Ground-state bootstrap of a double well coupled to two harmonic modes

On the whole of ℝ³, with ħ = 1, H = ½(p_x² + p_y² + p_z²) + V and
  V = 0.25(x² − 1)² + 0.5(y − x)² + 0.5(z − y)².
Bound the ground energy E₀ on both sides.

Bounds, including derived ones, are rounded outwards (lower ones down, upper ones up). Widths, growth factors and percentages come from the printed numbers, and keep two significant digits.

Expanded, V = 0.25x⁴ − xy + y² − yz + 0.5z² + 0.25. The ground state is invariant under (x, y, z) → (−x, −y, −z). The partial derivatives of V are
  V_x = x³ − y
  V_y = −x + 2y − z
  V_z = −y + z
Stationarity, ⟨[H, O]⟩ = 0, gives
  O = xp_x: ⟨p_x²⟩ = ⟨x⁴⟩ − ⟨xy⟩
  O = yp_y: ⟨p_y²⟩ = −⟨xy⟩ + 2⟨y²⟩ − ⟨yz⟩
  O = zp_z: ⟨p_z²⟩ = −⟨yz⟩ + ⟨z²⟩
  O = xp_y − yp_x: −⟨x³y⟩ − ⟨x²⟩ + 2⟨xy⟩ − ⟨xz⟩ + ⟨y²⟩ = 0
  O = xp_z − zp_x: −⟨x³z⟩ − ⟨xy⟩ + ⟨xz⟩ + ⟨yz⟩ = 0
So E₀ = ⟨ε⟩, with ε = 0.75x⁴ − 2xy + 2y² − 2yz + z² + 0.25.

Every state has ⟨O†O⟩ ≥ 0, and the ground state also has ⟨O†[H, O]⟩ ≥ 0, as O cannot lower its energy. For O = ∂_x + W, with a polynomial W, these are ⟨P⟩ ≥ 0 and ⟨N⟩ ≥ 0, where
  P = xV_x + W² − W_x, N = ½V_xx − 2WV_x + 0.5|∇W|², and likewise in the other variables.

From below:
  O = ∂_x + 0.91x − 0.51y − 0.16z: P₁ = x⁴ + 0.8281x² − 1.9282xy − 0.2912xz + 0.2601y² + 0.1632yz + 0.0256z² − 0.91
  O = ∂_y − 0.51x + 1.2y − 0.53z: P₂ = 0.2601x² − 2.224xy + 0.5406xz + 3.44y² − 2.272yz + 0.2809z² − 1.2
  O = ∂_z − 0.16x − 0.53y + 0.83z: P₃ = 0.0256x² + 0.1696xy − 0.2656xz + 0.2809y² − 1.8798yz + 1.6889z² − 0.83
  ε − 0.5P₁ − 0.5P₂ − 0.5P₃ = 0.25x⁴ − 0.5569x² − 0.0087xy + 0.0081xz + 0.0095y² − 0.0057yz + 0.0023z² + 1.72
This equals 1.39 + Σ vᵀGv, where the positive pivots of G's Gaussian elimination show that it is a sum of squares:
  v = (x², 1), G = [0.25, −0.28245; −0.28245, 0.33], pivots ≈ 0.25, 0.011
  v = (z, y, x), G = [0.0023, −0.00285, 0.00405; −0.00285, 0.0095, −0.00435; 0.00405, −0.00435, 0.008], pivots ≈ 0.0023, 0.0060, 7.9×10⁻⁴
Hence E₀ ≥ 1.39.

Give weight 1 to x and weight 2 to y, z and each momentum. Both conditions, for all O up to a total weight, and stationarity, for products of two such O, form a semidefinite program in the moments. Its least and greatest ⟨H⟩ bound E₀, and its duals are checked exactly. The width between the bounds is relative to the zero-point energy, E₀ − min V ≈ 1.66.

constraints | free moments | lower | upper | width | seconds
⟨V⟩ with position moments only | 7 | 0 | none | — | 0.02
weight 2, without ⟨O†[H, O]⟩ ≥ 0 | 6 | 1.41 | none | — | 0.02
weight 2 (8 operators) | 6 | 1.41 | 1.81 | 0.24 | 0.04
weight 3 (14 operators) | 15 | 1.6555 | 1.727 | 0.043 | 0.06
weight 4 (35 operators) | 31 | 1.664034 | 1.664153 | 7.2×10⁻⁵ | 0.3
weight 5 (56 operators) | 69 | 1.66408546 | 1.66408639 | 5.6×10⁻⁷ | 1
weight 6 (112 operators) | 107 | 1.66408599 | 1.66408600 | 6.0×10⁻⁹ | 11

Trial states give E₀ ≤ 1.88 (Hartree product) and E₀ ≤ 1.66408600 (24 oscillator states a variable). The bootstrap's upper bound passes the first at weight 2.

With constraints left out at weight 4, each bound's distance from the opposite end of the best interval, [1.66408599, 1.66408600], grows by the factor in brackets:

restriction | lower | upper
no product of two momenta | 1.66363 (×8.8) | 1.6675 (×51)
⟨O†O⟩ only to weight 3 | 1.66372 (×7.0) | 1.6681 (×60)
no O of weight 4 acts on x | 1.6562 (×150) | 1.692 (×420)
no O of weight 4 acts on y | 1.66372 (×7.0) | 1.6705 (×96)
no O of weight 4 acts on z | 1.66374 (×6.7) | 1.6690 (×73)

The same constraints bound other means. The further columns are uncertified.

mean of | certified at weight 4 | a loose optimum at weight 2, without ⟨O†[H, O]⟩ ≥ 0 | Hartree product state
x² | [0.60831, 0.60887] | 1.11 | 0.46
y² | [0.70356, 0.70408] | 1.11 | 0.35
z² | [0.88333, 0.88382] | 1.27 | 0.50
xy | [0.33037, 0.33092] | 0.77 | 0 within 10⁻⁴
yz | [0.45390, 0.45441] | 0.85 | 0 within 10⁻⁴
xz | [0.27413, 0.27467] | 0.70 | 0 within 10⁻⁴
x⁴ | [0.92287, 0.92371] | 1.23 | 0.56
p_x² | [0.59249, 0.59279] | 0.45 | 0.56

O = 0.76x + 0.88y + z − 0.05x³ has zero mean, ⟨O[H, O]⟩ ≤ 1.1171 and ⟨O²⟩ ≥ 3.2898, so E₁ − E₀ ≤ 0.340 (diagonalization gives 0.338). A Gaussian with variances 0.44, 0.35 and 0.5 gives E₀ ≤ 1.887, above the best upper bound by 13% of the zero-point energy. The harmonic approximation min V + ½Σω, with min V ≈ 0 and ω ≈ 0.52, 1.41, 1.93, gives 1.93, which is provably too high.